The band edge of a layered potential

(a) A particle on the line has H = −d²/dx² + V (ħ²/2m = 1). V is periodic, and each period has layers of widths w = (1, 1/2, 1, 1/2) and heights h = (0, 2, 0, 16). Enclose the bottom E₀ of the spectrum.
(b) As in (a), with h = (0, 2, 3, 16).
(c) As in (a), with h = (0, 2, 8, 16).

Bounds are rounded outwards (lower ones down, upper ones up), the free gap is rounded down, and the rank-one test's sum is rounded up. Percentages come from the rounded numbers as printed.

(a) The bottom belongs to a periodic function, and H ≥ V + W′ − W² for any W. The mean of V is μ = (1 + 8)/3 = 3, an upper bound. With W′ = μ − V, W passes the interfaces at 0, 3, 7/2, 13/2, 0 plus a constant, so centring it gives E₀ ≥ 3 − (13/4)² = −121/16 > −7.563, no better than min V.

On one period −d²/dx² ≥ Δ(1 − |1⟩⟨1|), with Δ ≤ 4π²/(Σw)², the free gap, and |1⟩ the normalized constant. By Cauchy–Schwarz, H ≥ E if E < Δ and Σw/(h + Δ − E) ≤ Σw/Δ. Here 4π²/9 > 13/3 = Δ, and E = 3/4 passes the rank-one test: 12/43 + 6/67 + 12/43 + 6/235 ≤ 0.674 ≤ 9/13. So E₀ ≥ 3/4 = 0.75.

For an upper bound let g be periodic with mean zero and g″ = V − μ, so that ∫Vg = −∫g′². At depth t in each layer, the first-order correction is
  g = −1 + 13t/4 − 3t²/2: ∫g′² = 61/16, ∫g² = 17/60
  g = 3/4 + t/4 − t²/2: ∫g′² = 1/96, ∫g² = 1141/3840
  g = 3/4 − t/4 − 3t²/2: ∫g′² = 61/16, ∫g² = 17/60
  g = −1 − 13t/4 + 13t²/2: ∫g′² = 169/96, ∫g² = 1043/1280
In all ∫g′² = 451/48, ∫g² = 3223/1920 and ∫(V − μ)g² = 2063/240. So 1 + (1/2)g gives E₀ ≤ 3 + (−451/64 + 2063/960)/(3 + 3223/7680) = 41173/26263 < 1.568.

So 0.750 ≤ E₀ ≤ 1.568, a gap of 56% of the depth below V's mean (1.45). Numerically (uncertified) E₀ ≈ 1.5479. On the same scale the lower bounds −7.563 and 0.750 miss it by 628% and 55%, and the upper bounds 3.000 and 1.568 by 100% and 1.4%.

(b) The mean of V is μ = (1 + 3 + 8)/3 = 4, an upper bound. With W′ = μ − V, W passes the interfaces at 0, 4, 5, 6, 0 plus a constant, so centring it gives E₀ ≥ 4 − 3² = −5, no better than min V.

Here 4π²/9 > 13/3 = Δ, and E = 5/3 passes the rank-one test: 3/8 + 3/28 + 3/17 + 3/112 ≤ 0.6854 ≤ 9/13. So E₀ ≥ 5/3 > 1.66.

At depth t in each layer, the first-order correction is
  g = −19/24 + 15t/4 − 2t²: ∫g′² = 211/48, ∫g² = 433/960
  g = 23/24 − t/4 − t²: ∫g′² = 31/96, ∫g² = 121/360
  g = 7/12 − 5t/4 − t²/2: ∫g′² = 151/48, ∫g² = 3/10
  g = −7/6 − 9t/4 + 6t²: ∫g′² = 57/32, ∫g² = 4421/5760
In all ∫g′² = 463/48, ∫g² = 1187/640 and ∫(V − μ)g² = 1853/288. So 1 + (1/2)g gives E₀ ≤ 4 + (−463/64 + 1853/1152)/(3 + 1187/2560) < 2.38.

So 1.66 ≤ E₀ ≤ 2.38, a gap of 41% of the depth below V's mean (1.75). Numerically (uncertified) E₀ ≈ 2.248. On the same scale the lower bounds −5.00 and 1.66 miss it by 414% and 34%, and the upper bounds 4.00 and 2.38 by 100% and 7.5%.

(c) The mean of V is μ = (1 + 8 + 8)/3 = 17/3, an upper bound. With W′ = μ − V, W passes the interfaces at 0, 17/3, 15/2, 31/6, 0 plus a constant, so centring it gives E₀ ≥ 17/3 − (15/4)² = −403/48 > −8.40, no better than min V.

Here 4π²/9 > 13/3 = Δ, and E = 2 passes the rank-one test: 3/7 + 3/26 + 3/31 + 3/110 ≤ 0.669 ≤ 9/13. So E₀ ≥ 2.

At depth t in each layer, the first-order correction is
  g = −4/9 + 55t/12 − 17t²/6: ∫g′² = 2479/432, ∫g² = 301/270
  g = 47/36 − 13t/12 − 11t²/6: ∫g′² = 1849/864, ∫g² = 4967/11520
  g = 11/36 − 35t/12 + 7t²/6: ∫g′² = 1519/432, ∫g² = 457/540
  g = −13/9 − 7t/12 + 31t²/6: ∫g′² = 2689/864, ∫g² = 24841/34560
In all ∫g′² = 2089/144, ∫g² = 53759/17280 and ∫(V − μ)g² = 1949/1296. So 1 + (1/2)g gives E₀ ≤ 17/3 + (−2089/192 + 1949/5184)/(3 + 53759/69120) < 2.89.

So 2.00 ≤ E₀ ≤ 2.89, a gap of 29% of the depth below V's mean (3.02). Numerically (uncertified) E₀ ≈ 2.649. On the same scale the lower bounds −8.40 and 2.00 miss it by 366% and 21%, and the upper bounds 5.67 and 2.89 by 100% and 8.0%.